Choosing N-representability conditions beyond P, Q and G: the valence electrons of NaSe at 2.95 Å

NaSe, with its nuclei 2.95 Å apart along z. We keep 7 electrons in 9 localized ROHF/def2-TZVP orbitals of the doublet, and freeze the other 38. Filled in the mean field: 1 = sp(Se), 2 = σ(Na–Se), 3 = px(Se). Half filled: 4 = py(Se). Empty: 5 = sp(Na), 6 = py(Na), 7 = px(Na), 8 = σ*(Na–Se), 9 = outer px(Se). Outer orbitals lie beyond the valence shells.

H = Σ h_pq E_pq + ½ Σ (pq|rs)(E_pq E_rs − δ_qr E_ps), where E_pq = a_p†a_q + b_p†b_q, and a and b annihilate up and down electrons. Our bounds are for this finite model, defined by these rounded integrals, with h_pq = h_qp, (pq|rs) = (qp|rs) = (rs|pq) and all others zero. Repulsion integrals under 10 were replaced by their mean field. All energies are in millihartree.
h11 = −2734, h22 = −2638, h33 = −2386, h44 = −2424, h55 = −848, h66 = −962, h77 = −976, h88 = −1437, h99 = −1515, h12 = −325, h15 = −135, h18 = −5, h25 = 82, h28 = 373, h37 = 218, h39 = −419, h46 = 168, h58 = −46, h79 = 267
(11|11) = 505, (11|22) = 325, (11|33) = 381, (11|44) = 390, (11|55) = 111, (11|66) = 132, (11|77) = 135, (11|88) = 209, (11|99) = 303, (22|22) = 482, (22|33) = 366, (22|44) = 372, (22|55) = 137, (22|66) = 163, (22|77) = 165, (22|88) = 260, (22|99) = 293, (33|33) = 392, (33|44) = 355, (33|55) = 119, (33|66) = 140, (33|77) = 148, (33|88) = 221, (33|99) = 307, (44|44) = 410, (44|55) = 118, (44|66) = 145, (44|77) = 143, (44|88) = 222, (44|99) = 287, (55|55) = 221, (55|66) = 165, (55|77) = 165, (55|88) = 147, (55|99) = 122, (66|66) = 175, (66|77) = 155, (66|88) = 164, (66|99) = 136, (77|77) = 174, (77|88) = 165, (77|99) = 145, (88|88) = 206, (88|99) = 198, (99|99) = 262
(12|12) = 13, (13|13) = 58, (14|14) = 60, (18|18) = 13, (19|19) = 20, (23|23) = 50, (24|24) = 50, (28|28) = 38, (29|29) = 15, (34|34) = 22, (37|37) = 10, (39|39) = 51, (56|56) = 20, (57|57) = 20, (67|67) = 10, (68|68) = 24, (78|78) = 24, (79|79) = 14, (89|89) = 17
(11|12) = 20, (11|15) = 35, (11|18) = 30, (11|25) = −11, (11|28) = −61, (11|37) = −47, (11|39) = 85, (11|46) = −39, (11|79) = −48, (22|12) = 27, (22|15) = 17, (22|18) = −20, (22|25) = −20, (22|28) = −74, (22|37) = −30, (22|39) = 74, (22|46) = −24, (22|79) = −47, (33|12) = 33, (33|15) = 22, (33|25) = −14, (33|28) = −58, (33|37) = −42, (33|39) = 74, (33|46) = −28, (33|79) = −50, (44|12) = 34, (44|15) = 23, (44|25) = −14, (44|28) = −61, (44|37) = −36, (44|39) = 71, (44|46) = −35, (44|79) = −45, (55|18) = −11, (55|28) = 11, (55|58) = 13, (55|79) = 13, (66|18) = −12, (66|28) = 10, (66|58) = 13, (77|18) = −12, (77|58) = 13, (88|18) = −12, (88|28) = −10, (88|39) = 20, (88|79) = −19, (99|12) = 22, (99|15) = 15, (99|28) = −38, (99|37) = −26, (99|39) = 46, (99|46) = −19, (99|79) = −36
(12|28) = −13, (12|39) = 18, (13|17) = −15, (13|19) = 26, (13|23) = 32, (13|29) = 17, (13|89) = −19, (14|16) = −13, (14|24) = 33, (17|23) = −10, (19|23) = 19, (19|29) = 11, (23|29) = 17, (23|78) = 14, (23|89) = −23, (24|68) = 13, (28|37) = 14, (28|39) = −30, (28|46) = 12, (28|79) = 11, (37|39) = −18, (39|46) = −12, (39|79) = −13, (56|68) = 13, (57|78) = 13, (78|89) = −11

How cheaply can we bound the energy E of the lowest doublet to within 0.1? The variational 2-RDM (two-electron reduced density matrix) lower bound, or bootstrap, is a semidefinite program. Its unknowns are the one- and two-body moments (expectation values), and it minimizes ⟨H⟩ under conditions that the true state meets. The moments that it finds, the minimizer, need not be those of any state. They can be taken real, and averaged over spin rotations and the changes of orbitals' signs that leave H unchanged. For an open shell, averaging over rotations makes the program smaller but the bound weaker. We start with the sum rules ⟨N⟩ = 7, ⟨E_pq N⟩ = 7⟨E_pq⟩ and ⟨S²⟩ = ¾, and with ⟨O†O⟩ ≥ 0 for every O that removes two electrons (the P condition), adds two (Q) or moves one (G). At each step we try further conditions, going on to larger ones, up to a limit, if none gains much. We shortlist them by their results, and from that list keep the cheapest that meets the target, or else the cheapest that gains at least nine tenths as much as the best.

For orbital 1, say, α1 = a1†a1, β1 = b1†b1, α1′ = 1 − α1, n1 = E11, m1 = 2 − n1, q1 = n1 − 1, S1 is its spin, and s1 and d1 project on single and double occupation. A configuration lists the number of electrons in each orbital. The upper bound comes from a trial state, here the lowest doublet eigenvector, at −10425.499. Its main configurations, with their weights rounded down, are 222100000 97.6%, 211100011 0.36%, 202100020 0.29%, 211100110 0.27%, 220100002 0.19%, 212100010 0.14%. Numbers are computed in floating point unless they are called proved. Proved bounds are rounded outwards. Unproved energies and gains can be off by 1 in their last digit, as we round them so that they add up. Working uses the printed numbers, an expectation value given without working uses the unrounded moments, and a 0 may be a small number rounded.

Step 1. P, Q and G give −10427.726, which leaves a gap of 2.227. We show a few of the moments, rounded, in units of 10⁻⁴. We mostly pick ones that differ a lot from the trial state's, or that a test below depends on.
moment | meaning | trial state | minimizer
d9 | outer px(Se) doubly occupied | 21 | 35
q4 | excess electrons in py(Se) | −18 | 483
s4 | py(Se) singly occupied | 9969 | 9483
m3n7 | holes in px(Se) times electrons in px(Na) | 82 | 114
S3·S9 | spin correlation of px(Se) and outer px(Se) | −34 | −40
E21 | an electron from sp(Se) to σ(Na–Se) | 84 | 137
E82 | an electron from σ(Na–Se) to σ*(Na–Se) | 421 | 462
Against the trial state, the minimizer changes the terms of H that move no electrons by +7.64. Among the others, it saves most on moving an electron from sp(Se) to σ(Na–Se) (−2.17), then an electron from σ(Na–Se) to σ*(Na–Se) (−0.83), then an electron from py(Se) to py(Na) (−0.69).

Erdahl's T1 condition is ⟨O†O + OO†⟩ ≥ 0 for any sum O of products of three annihilators. The three-body terms cancel. T2 is like T1, but for products of a creator followed by two annihilators. The negative eigenvalues of the whole T1 matrix, over spin orbitals, add up to −758 in those units, with most weight on products of the orbitals 139 (8%), 248 (7%), 239 (5%) and 189 (4%). Those of T2 add up to −1845, led by 9†39 (4%), 9†29 (3%), 9†89 (3%) and 2†19 (3%).

To find the numbered tests, we scan thousands of simple inequalities at the minimizer, and pick a few that it breaks, favouring short ones with a large estimated gain. For contrast, we sometimes add one that it meets.

(1) The spin of px(Se) can couple to outer px(Se) only while that holds one electron, and S3·S9 is −¾ in a singlet and ¼ in a triplet. So S3·S9 ≥ −¾ s9.
⟨¾ s9 + S3·S9⟩ = ¾(42) + (−40) = −8.5, which is impossible. The trial state gives 8.9. Mixing in 8.5/17.4 ≈ 49% of the trial state would repair it, so alone it can close at most that much of the gap.

(2) X = α3′ + β9 − α7 − α9 takes integer values, so X(X − 1) ≥ 0.
⟨½X(X − 1)⟩ = ⟨α7 + α9 − α3′α7 − α3′α9 + α3′β9 + α7α9 − α7β9 − α9β9⟩ = 42 + 56 − 41 − 55 + 29 + 1 − 9 − 35 = −12, which is impossible. The trial state gives 0.3.

T2′ extends T2 by letting each of its two squares add its own single annihilators, on any of the same orbitals, to O. Braces limit O to some orbitals. Three sets in braces give the orbitals for each of O's three factors. Doublet or quartet limits O to that spin. Occupation probabilities are only the diagonal of a density matrix: each pattern of up and down electrons on the orbitals gets a nonnegative probability.
A condition's cost is its number of Lagrange multipliers: one for an equation or inequality, and r(r + 1)/2 for each spin block with r rows, which makes 10044 for P, Q and G. Its least eigenvalue is that of its matrix at the current minimizer, in the moments' units, with a row for each distinct product of operators. Its gain is the rise in the bound when we add it and solve again. Higher moments are chosen to make the least eigenvalue as large as possible, even where kept conditions share them.
To search for good orbitals for a type of condition, we estimate the gains of many choices, solve with up to three of the most promising, and list the best. Other candidates may just take the orbitals of a numbered test. In all we solve with 13 conditions, and list 8.
condition | cost | least eigenvalue | gain
(1) alone | 1 | – | 0.037
occupation probabilities of {1,2,8} | 36 | 0.23 | 0.000
(1) for every choice of orbitals | 72 | – | 0.037
(2) for every choice of orbitals | 252 | – | 0.144
quartet T2 on {1,2,8,9} | 300 | −7.1 | 0.232
quartet T2 on {1,2,3,5}†{1,8,9}{2,8,9} | 300 | −7.9 | 0.220
T2′ on {1,2,8} | 606 | −8.4 | 0.230
quartet T1 on {1,2,3,5,7,8,9} | 630 | −14 | 0.335
We keep quartet T1 on {1,2,3,5,7,8,9}, and the gap falls to 1.892.

Step 2. The unit is now 10⁻⁵.
moment | meaning | trial state | minimizer
d9 | outer px(Se) doubly occupied | 212 | 304
q4 | excess electrons in py(Se) | −176 | 3523
s4 | py(Se) singly occupied | 99688 | 96081
S3·S7 | spin correlation of px(Se) and px(Na) | −295 | −374
E21 | an electron from sp(Se) to σ(Na–Se) | 838 | 1352

The negative eigenvalues of T1 add up to −5669, led by 248 (8%), 146 (7%), 349 (6%) and 348 (4%). Those of T2 add up to −14015, led by 9†39 (3%), 9†29 (3%), 2†24 (3%) and 8†28 (2%).

(3) X = α3′ + β7 + β9 − α7 − α9 takes integer values, so X(X − 1) ≥ 0.
⟨½X(X − 1)⟩ = ⟨α7 + α9 − α3′α7 + α3′β7 − α3′α9 + α3′β9 − α7β7 + α7α9 − β7α9 − α7β9 + β7β9 − α9β9⟩ = 426 + 541 − 425 + 175 − 539 + 309 − 91 + 1 − 83 − 83 + 1 − 304 = −72, which is impossible. The trial state gives 3.2.

(4) This tests the amplitude for moving an electron from px(Na) to outer px(Se) with the T2 operators u = b9†a3a9, v = b7†a3a9 and w = b9†a3a7, writing (u,v) for ⟨u†v + vu†⟩.
(u,u) = ⟨α3α9β9′ + α3′α9′β9⟩ = ⟨α9 − α3′α9 + α3′β9 − α9β9⟩ = 541 − 539 + 309 − 304 = 7
(v,v) = ⟨α3β7′α9 + α3′β7α9′⟩ = ⟨α9 + α3′β7 − α3′α9 − β7α9⟩ = 541 + 175 − 539 − 83 = 94
(w,w) = ⟨α3α7β9′ + α3′α7′β9⟩ = ⟨α7 − α3′α7 + α3′β9 − α7β9⟩ = 426 − 425 + 309 − 83 = 227
(u,v) = ⟨b9†b7α3′ − b9†b7α9⟩ = −205 − (−124) = −81
(u,w) = ⟨a9†a7 − a9†a7α3′ − a9†a7β9⟩ = −394 − (−394) − (−124) = 124
(v,w) = ⟨−a9†b9†b7a7⟩ = −111
For O = 3u + v − w, (O,O) = 9(7) + 94 + 227 + 6(−81) − 6(124) − 2(−111) = −624, which is impossible. The trial state gives 31.

We can ask that a few orbitals have a positive reduced density matrix, with only the electron numbers and spins that the other orbitals can complete. Its higher moments are new unknowns, shared with any other condition on those orbitals. A density matrix has a row for each allowed state.
We solve with 21 conditions, and list 12. From a long list like this one we also drop some at random, but never the best of all.
condition | cost | least eigenvalue | gain
(4) alone | 1 | – | 0.100
(3) alone | 1 | – | 0.031
(4) with any coefficients | 6 | −58 | 0.100
density matrix of {3,7,9} | 105 | −4.4 | 0.144
quartet T2 on {1,2,3,5}†{1,8,9}{2,8,9} | 300 | −51 | 0.080
quartet T2 on {1,2,8,9} | 300 | −52 | 0.086
quartet T1 on {1,2,3,4,5,6,8} | 630 | −60 | 0.032
quartet T2 on {1,2,3,8,9} | 1275 | −84 | 0.161
quartet T1 on {1,2,3,4,5,6,7,8} | 1596 | −60 | 0.034
T1 on {1,2,3,4,8,9} | 2695 | −238 | 0.270
T2 on {1,2,9}†{1,2,3,8}{1,2,8,9} | 2880 | −90 | 0.191
T1 on {2,3,4}{1,2,3,4}{2,6,7,8,9} | 2934 | −244 | 0.354
We keep T1 on {2,3,4}{1,2,3,4}{2,6,7,8,9}, and the gap falls to 1.538.

Step 3. The unit is now 10⁻⁴.
moment | meaning | trial state | minimizer
d9 | outer px(Se) doubly occupied | 21 | 29
q4 | excess electrons in py(Se) | −18 | 221
s4 | py(Se) singly occupied | 9969 | 9754
S3·S7 | spin correlation of px(Se) and px(Na) | −29 | −37
E21 | an electron from sp(Se) to σ(Na–Se) | 84 | 126

The negative eigenvalues of T1 add up to −221, led by 248 (7%), 448 (6%), 446 (6%) and 128 (4%). Those of T2 add up to −920, led by 9†39 (4%), 9†29 (3%), 9†89 (3%) and 3†29 (2%).

(5) This tests the spins and occupations of px(Se), px(Na) and outer px(Se) with the T2 operators u = b9†a3a9 and v = b7†a3a7.
(u,u) = ⟨α3α9β9′ + α3′α9′β9⟩ = ⟨α9 − α3′α9 + α3′β9 − α9β9⟩ = 52 − 52 + 29 − 29 = 0
(v,v) = ⟨α3α7β7′ + α3′α7′β7⟩ = ⟨α7 − α3′α7 + α3′β7 − α7β7⟩ = 40 − 40 + 15 − 8 = 7
(u,v) = ⟨−a7†b9†b7a9⟩ = −7
For O = 3u + 2v, (O,O) = 9(0) + 4(7) + 12(−7) = −56, which is impossible. The trial state gives 7.5.

We solve with 14 conditions, and list 8.
condition | cost | least eigenvalue | gain
quartet T2 on {3,7,8,9} | 300 | −6.7 | 0.163
(5) for every choice of orbitals | 504 | – | 0.071
density matrix of {3,4,7,9} | 944 | −0.15 | 0.211
T1 on {1,2,3,4,8,9} | 2695 | −3.2 | 0.028
quartet T2 on {1,2,3,8,9}†{1,3,7,8,9}{2,3,7,8,9} | 2850 | −6.9 | 0.320
quartet T2 on {1,2,3,7,8,9} | 4095 | −7.7 | 0.361
T2 on {1,2,3,9}†{7,8,9}{1,2,3,8,9} | 6636 | −7.0 | 0.265
T1 on {1,2,3,4,6,8,9} | 6958 | −9.7 | 0.111
The last addition has cut the gain of T1 on {1,2,3,4,8,9} from 0.270 to 0.028. We keep quartet T2 on {1,2,3,7,8,9}, and the gap falls to 1.177.

Step 4.
moment | meaning | trial state | minimizer
m3 | holes in px(Se) | 158 | 301
q4 | excess electrons in py(Se) | −18 | 115
s4 | py(Se) singly occupied | 9969 | 9864
E21 | an electron from sp(Se) to σ(Na–Se) | 84 | 120
E82 | an electron from σ(Na–Se) to σ*(Na–Se) | 421 | 466
Against the trial state, the minimizer changes the terms of H that move no electrons by +4.78. Among the others, it saves most on moving an electron from sp(Se) to σ(Na–Se) (−1.57), then an electron from σ(Na–Se) to σ*(Na–Se) (−0.56).

The negative eigenvalues of T1 add up to −199, led by 446 (7%), 448 (6%), 248 (6%) and 128 (5%). Those of T2 add up to −547, led by 8†28 (3%), 2†44 (2%), 2†24 (2%) and 1†44 (2%).

Three-positivity is ⟨O†O⟩ ≥ 0 for every O with terms of degree one and three, with the three-body moments as new unknowns.
We solve with 15 conditions, and list 11.
condition | cost | least eigenvalue | gain
occupation probabilities of {1,2,3} | 36 | 0.38 | 0.000
density matrices of {1,2,5,8} and {2,4,6,8} | 1888 | −0.29 | 0.244
quartet T2 on {1,2,3,8,9}†{1,3,7,8,9}{2,3,7,8,9} | 2850 | 0.02 | 0.000
T2′ on {2,4,6,8} | 2928 | −7.5 | 0.014
quartet T2 on {1,2,4,5,6,8} | 4095 | −3.5 | 0.026
T2′ on {1,2,4,8}†{1,2,4}{1,2,4,6,8} | 5131 | −8.9 | 0.086
three-positivity on {2,4,6,8} | 5732 | −7.2 | 0.144
T1 on {1,2,3,4,6,7,8,9} | 15792 | −10 | 0.204
T2′ on {1,2,4,6,7,8} | 30201 | −13 | 0.139
all of T1 | 32490 | −12 | 0.305
T2′ on {1,2,4,6,8,9}†{1,3,4,8,9}{1,2,4,7,8,9} | 46600 | −9.8 | 0.194
We keep all of T1, and the gap falls to 0.872.

Step 5.
moment | meaning | trial state | minimizer
m3 | holes in px(Se) | 158 | 261
q4 | excess electrons in py(Se) | −18 | 78
s4 | py(Se) singly occupied | 9969 | 9894
E21 | an electron from sp(Se) to σ(Na–Se) | 84 | 104
E82 | an electron from σ(Na–Se) to σ*(Na–Se) | 421 | 453

The negative eigenvalues of T2 add up to −227, led by 9†39 (4%), 8†28 (4%), 3†29 (3%) and 6†26 (2%).

condition | cost | least eigenvalue | gain
T2′ on {1,2,4,6,8} | 10455 | −2.8 | 0.046
three-positivity on {1,2,4,6,8} | 21330 | −6.7 | 0.224
quartet T2 on {1,2,3,4,5,7,8,9} | 25200 | −0.92 | 0.041
We keep three-positivity on {1,2,4,6,8}, and the gap falls to 0.648.

Step 6.
moment | meaning | trial state | minimizer
m3 | holes in px(Se) | 158 | 244
q4 | excess electrons in py(Se) | −18 | 52
s4 | py(Se) singly occupied | 9969 | 9904
E21 | an electron from sp(Se) to σ(Na–Se) | 84 | 97
E82 | an electron from σ(Na–Se) to σ*(Na–Se) | 421 | 441

The whole T1 matrix has hardly any negative part. The negative eigenvalues of T2 add up to −163, led by 9†39 (6%), 3†29 (4%), 8†28 (3%) and 9†89 (3%).

(6) The spin of outer px(Se) can't pair fully with px(Se) and py(Se) at once. They have spin j ≤ 1, and its product with a spin ½ is at least −(j + 1)/2. So S9·(S3 + S4) ≥ −s9.
⟨s9 + S3·S9 + S4·S9⟩ = 58 + (−33) + (−15) = 10, so it holds. The trial state gives 22.3.

condition | cost | least eigenvalue | gain
quartet T1 | 3570 | 0.08 | 0.000
quartet T2 on {1,2,3,7,8,9}†{1,3,5,7,8,9}{2,3,5,7,8,9} | 8001 | −0.69 | 0.021
T2′ on {1,2,4,6,8} | 10455 | 0.62 | 0.000
three-positivity on {1,2,3,8,9} | 21330 | −4.3 | 0.182
We keep three-positivity on {1,2,3,8,9}, and the gap falls to 0.466.

In one more step we solve with 5 conditions, but the one that we would keep narrows the gap by only 6%. We stop without it.

These six additions cost 82809, and fall short of the target. Leaving out each addition in turn would lose 0.000, 0.000, 0.002, 0.077, 0.181 and 0.182. For comparison, P, Q and G would leave 1.143 with all of T1 at a cost of 32490, or 0.296 with all of T2′ at a cost of 332028.

For the member of the multiplet with Sz = S, which S₊ annihilates, instead of the average over rotations, P, Q and G alone would cost 29151 and leave an energy gap of 1.169.

For the conditions that we kept, the Lagrange multipliers write H as a constant plus terms with nonnegative expectation values (a sum-of-squares certificate, too long to print). Rounding them and the trial state, checking in exact arithmetic and rounding the result outwards proves −10425.966 ≤ E ≤ −10425.499.
Evaluating the certificate in the trial state shows where the remaining gap is, rounded so as to add up: 0.079 in P, 0.009 in Q, 0.159 in G, 0.004 in quartet T2 on {1,2,3,7,8,9}, 0.102 in all of T1, 0.068 in three-positivity on {1,2,4,6,8} and 0.045 in three-positivity on {1,2,3,8,9}. The other conditions have under 0.001 each.